Bazley's bounds for two particles on a sphere, with dipolar repulsion

Two spin-½ fermions on the surface of a sphere in ℝ³ have H = −½(∇₁² + ∇₂²) + V, with V = 1/r³ along the chord r, for unit radius. E is the second level of symmetry ¹P°, whose states are functions of r times z₁ + z₂.

Bounds are rounded outwards (lower ones down, upper ones up). Gaps come from the printed numbers.

Write the state as f(r) times the free state with orbital momenta 0 and 1. On f, H = 1 + K + V, and means ⟨…⟩ have the weight r(4 − r²) on [0, 2]. Here Krᵏ = ¼k(k + 4) rᵏ − k² rᵏ⁻², so Kr² = −4 + 3r² and Kr⁴ = −16r² + 8r⁴. ⟨Krᵏ⟩ = 0 and ⟨r⟩ = 16/15 give ⟨r²⟩ = 4/3, ⟨r³⟩ = 64/35, ⟨r⁴⟩ = 8/3, ⟨r⁵⟩ = 256/63, ⟨r⁶⟩ = 32/5, ⟨r⁷⟩ = 1024/99, ⟨r⁸⟩ = 256/15, ⟨r⁹⟩ = 4096/143 and ⟨r¹¹⟩ = 16384/195.

K has eigenfunctions f₀ = 1, f₁ = 1 − (3/4)r² and f₂ = 1 − 2r² + (5/8)r⁴, at 0, 3 and 8, and ⟨f₁²⟩ = ⟨1 − (3/2)r² + (9/16)r⁴⟩ = 1 − 2 + 3/2 = 1/2 and ⟨f₂²⟩ = ⟨1 − 4r² + (21/4)r⁴ − (5/2)r⁶ + (25/64)r⁸⟩ = 1 − 16/3 + 14 − 16 + 20/3 = 1/3. If P projects on the first n, Schwarz's inequality gives Bazley's V ≥ P(PV⁻¹P)⁻¹P. K plus this smaller operator is an n × n matrix with all other levels untouched, so its levels are lower bounds. V⁻¹ = r³ needs
⟨f₀|r³|f₀⟩ = ⟨r³⟩ = 64/35
⟨f₀|r³|f₁⟩ = ⟨r³ − (3/4)r⁵⟩ = 64/35 − 64/21 = −128/105
⟨f₁|r³|f₁⟩ = ⟨r³ − (3/2)r⁵ + (9/16)r⁷⟩ = 64/35 − 128/21 + 64/11 = 256/165
⟨f₀|r³|f₂⟩ = ⟨r³ − 2r⁵ + (5/8)r⁷⟩ = 64/35 − 512/63 + 640/99 = 64/385
⟨f₁|r³|f₂⟩ = ⟨r³ − (11/4)r⁵ + (17/8)r⁷ − (15/32)r⁹⟩ = 64/35 − 704/63 + 2176/99 − 1920/143 = −3968/5005
⟨f₂|r³|f₂⟩ = ⟨r³ − 4r⁵ + (21/4)r⁷ − (5/2)r⁹ + (25/64)r¹¹⟩ = 64/35 − 1024/63 + 1792/33 − 10240/143 + 1280/39 = 3776/3465.
Normalized, V⁻¹ ≈ [[1.829, −1.724, 0.2879], [−1.724, 3.103, −1.942], [0.2879, −1.942, 3.269]], which is inverted before rounding.
For n = 2, inverting and adding K gives [[1.148, 0.638], [0.638, 3.677]], with second eigenvalue 2.4125 + √(1.2645² + 0.638²) ≈ 3.829 < 8, so E − 1 ≥ 3.828.
For n = 3, inverting and adding K gives [[1.766, 1.407, 0.680], [1.407, 4.634, 0.847], [0.680, 0.847, 8.749]], with second eigenvalue 4.927 < 15, so E − 1 ≥ 4.927.

Against the weight's r, ⟨r⁻³⟩ diverges, so first-order theory gives no upper bound. Here are the bounds on E − 1, with gaps relative to V's shift of this level, about 2.73.
n | lower | below the final upper bound
2 | 3.828 | 70%
3 | 4.927 | 29%
4 | 5.459 | 9.9%
8 | 5.7232 | 0.23%
16 | 5.72887 | 0.027%
32 | 5.72949 | 0.0039%
The last step divides the gap by 0.027/0.0039 ≈ 6.9. Inner projections and Rayleigh–Ritz on 24 powers of r, odd ones included and the trial ones starting at r (0.25 s), give 5.729597023 ≤ E − 1 ≤ 5.729597121. Altogether 6.729597023 ≤ E ≤ 6.729597121.